Delsarte–Yudin bounds for 68 particles on the sphere S³ with the Coulomb repulsion 1/r

N = 68 classical particles lie on the unit sphere in ℝ⁴, and r is the chord between two. The energy E sums 1/r over all 2278 pairs, and E₀ is its minimum.

Bounds are rounded outwards (lower ones down, upper ones up). Gaps come from the printed bounds.

With t = x·y = 1 − r²/2, a pair has f(t) = 1/(2 − 2t)^(1/2). The zonal polynomials of S³ are P₁ = t, P₂ = (4t² − 1)/3, P₃ = 2t³ − t, P₄ = (16t⁴ − 12t² + 1)/5, P₅ = (16t⁵ − 16t³ + 3t)/3, P₆ = (64t⁶ − 80t⁴ + 24t² − 1)/7, … By the addition theorem, each structure factor S_k = 1 + (1/34) Σ_pairs P_k(t) is a sum of squares. For h = Σ c_k P_k,
E = 2312 c₀ − 34 h(1) + Σ_pairs (f − h) + 34 Σ_(k≥1) c_k S_k,
so E₀ ≥ 2312 c₀ − 34 h(1) if h ≤ f and c₁, c₂, … ≥ 0.

Where should h touch f? The uniform moments are ⟨t^j⟩ = 0, 1/4, 0, 1/8, 0, 5/64, 0, 7/128, 0, … If S₁ to S_m vanished, a particle's 67 partners would have Σ t^j = 68⟨t^j⟩ − 1 = −1, 16, −1, 15/2, −1, 69/16, −1, 87/32, −1, … up to j = m. Rule m, the Gauss or Radau quadrature for these sums, puts w partners at each root t of a polynomial. As f's derivatives are nonnegative, its Hermite interpolant there is an h ≤ f. Each has c_k ≥ 0, and proves E₀ ≥ 34 Σ w f. The last column is the rule's own 1 + Σ w P_(m+1)(t), which no real configuration can make negative. All entries are calculated from the unrounded t and w.
m | polynomial | t (w) | f(t) | lower bound | S_(m+1)
1 | 67t + 1 | −0.015 (67) | 0.7019 | 1598 | −21
2 | (t + 1)(22t − 5) | −1 (13.22), 5/22 (53.78) | 0.5000, 0.8044 | 1695 | −23
3 | 21t² + t − 5 | −0.512 (32.89), 0.465 (34.11) | 0.5750, 0.9665 | 1763.8 | −12
4 | (t + 1)(30t² − 8t − 5) | −1 (4.64), −0.296 (36.63), 0.563 (25.73) | 0.5000, 0.6211, 1.069 | 1788.0 | −12
5 | 54t³ + 6t² − 25t − 1 | −0.719 (16.03), −0.040 (32.72), 0.648 (18.26) | 0.5393, 0.6935, 1.191 | 1804.7 | −6.8
6 | (t + 1)(192t³ − 42t² − 72t + 7) | −1 (2.08), −0.563 (21.03), 0.094 (29.07), 0.687 (14.81) | 0.5000, 0.5656, 0.7430, 1.264 | 1811.08 | −6.2
7 | 152t⁴ + 40t³ − 99t² − 15t + 7 | −0.825 (8.26), −0.366 (22.26), 0.213 (24.17), 0.715 (12.32) | 0.5234, 0.6050, 0.7972, 1.324 | 1814.46 | −2.6
8 | (t + 1)(560t⁴ + 16t³ − 336t² − 6t + 21) | −1 (0.94), −0.732 (11.06), −0.276 (21.54), 0.257 (21.89), 0.723 (11.57) | 0.5000, 0.5372, 0.6260, 0.8203, 1.343 | 1815.182 | 0.58
At m = 9, 208t⁵ + 240t⁴ − 112t³ − 144t² + 3t + 9 has a root outside (−1, 1). Rule 8 has S₁₀ = 8.6, S₁₁ = −0.58, S₁₂ = −2.3, S₁₃ = 0.28, S₁₄ = 1.7.

For an explicit h of degree 5, round the nodes to −0.7, −0.7, 0, 0, 0.6, 0.6 (doubled where h is tangent). Calculated unrounded and shown to 4 decimals, f's divided differences are
order 0: 0.5423, 0.5423, 0.7071, 0.7071, 1.118, 1.118
order 1: 0.1595, 0.2354, 0.3536, 0.6849, 1.3975
order 2: 0.1084, 0.1688, 0.5522, 1.1878
order 3: 0.0862, 0.2949, 1.0593
order 4: 0.1605, 0.588
order 5: 0.3288
h = 0.5423 + 0.1595(t + 0.7) + 0.1084(t + 0.7)² + 0.0862(t + 0.7)²t + 0.1605(t + 0.7)²t² + 0.3288(t + 0.7)²t²(t − 0.6)
= 0.7071 + 0.3536t + 0.2112t² + 0.1959t³ + 0.4236t⁴ + 0.3288t⁵
= 0.8128 + 0.5543 P₁ + 0.3966 P₂ + 0.2623 P₃ + 0.1324 P₄ + 0.0616 P₅.
Here f − h = (t + 0.7)²t²(t − 0.6)² f⁽⁶⁾(ξ)/720 ≥ 0, h(1) = 2.22 and E₀ ≥ 1803.

Rule 8 violates S₁₁ ≥ 0. Linear programs go further, with h ≤ f proved in interval arithmetic.
degree | k > 8 held at S_k ≈ 0 | nearest shells t (w) with w ≥ 0.01, uncertified | lower bound | next S_k ≤ −0.002 (k ≤ 26) | seconds
11 | 11 | −0.273 (21.45), 0.258 (21.83), 0.723 (11.55) | 1815.191 | S₁₂ = −2.8 | 0.1
12 | 11, 12 | −0.174 (13.8), 0.272 (20.59), 0.724 (11.4) | 1815.284 | S₁₃ = −1.8 | 0.1
13 | 11, 12, 13 | −0.057 (9.52), 0.287 (18.96), 0.725 (11.28) | 1815.347 | S₁₄ = −1.6 | 0.1
14 | 11, 12, 13, 14 | 0.037 (9.14), 0.304 (16.84), 0.726 (11.19) | 1815.389 | S₁₅ = −0.61 | 0.1
26 | 11, 12, 13, 14, 15, 21, 22, 23 | 0.067 (9.26), 0.31 (15.96), 0.726 (11.16) | 1815.398 | – | 0.2

The best of 1000 numerical descents has, numerically, 13 kinds of site, with t from −1 to 0.776. Its verified energy gives 1815.398 ≤ E₀ ≤ 1816.099. Random positions average 1933.6, so the correlation energy (the amount that the upper bound saves) is 117.5. Relative to the correlation energy, the gap is 186% at degree 1, 103% at 2, 45% at 3, 24% at 4, 9.7% at 5, 4.3% at 6, 1.4% at 7, 0.78% at 8, 0.77% at 11, 0.69% at 12, 0.64% at 13, 0.60% at 14 and 0.60% at 26.

Of the remaining gap of 0.701, Σ (f − h) supplies 47.6% (all shares are uncertified, and from unrounded values). Here the trial's pairs are assigned to the relaxed optimum's nearest shell in t, for the first 7 of 9:
r | partners, relaxed | partners, trial | share of gap
0.740 | 11.2 | 11.41 | 41.5%
1.175 | 16.0 | 15.29 | 5.2%
1.366 | 9.26 | 10.35 | 0.3%
1.605 | 12.2 | 7.29 | 0.1%
1.636 | 5.98 | 10.24 | under 0.1%
1.796 | 4.66 | 5.12 | under 0.1%
1.888 | 6.96 | 5.06 | 0.1%
The S_k supply 52.4%, with 15.6% from those that the next table leaves out. Forbidding P_k at degree 26 adds the last column to the relative gap. A 0 means zero within the solvers' tolerance.
k | c_k | relaxed S_k | trial S_k | share of gap | loss
1 | 0.595 | 0 | 2.5×10⁻⁸ | under 0.1% | 455%
2 | 0.480 | 0 | 0.00030 | 0.7% | 159%
6 | 0.0861 | 0 | 0.013 | 5.6% | 8.5%
7 | 0.0364 | 0 | 0.016 | 2.8% | 3.1%
8 | 0.00962 | 0 | 0.18 | 8.3% | 0.36%
9 | 0 | 1.8 | 2.9 | 0% | 0
10 | 0 | 5.9 | 3.4 | 0% | 0
11 | 0.00264 | 0 | 0.51 | 6.6% | 0.053%
12 | 0.00409 | 0 | 0.64 | 12.8% | 0.12%

No slack term can exceed the gap, so a ground state has every r ≥ 0.32 (by interval bounds on the last f − h; the trial's least is 0.670) and S₁ ≤ 0.701/(34c₁) ≤ 0.035, or |Σx| ≤ 1.6.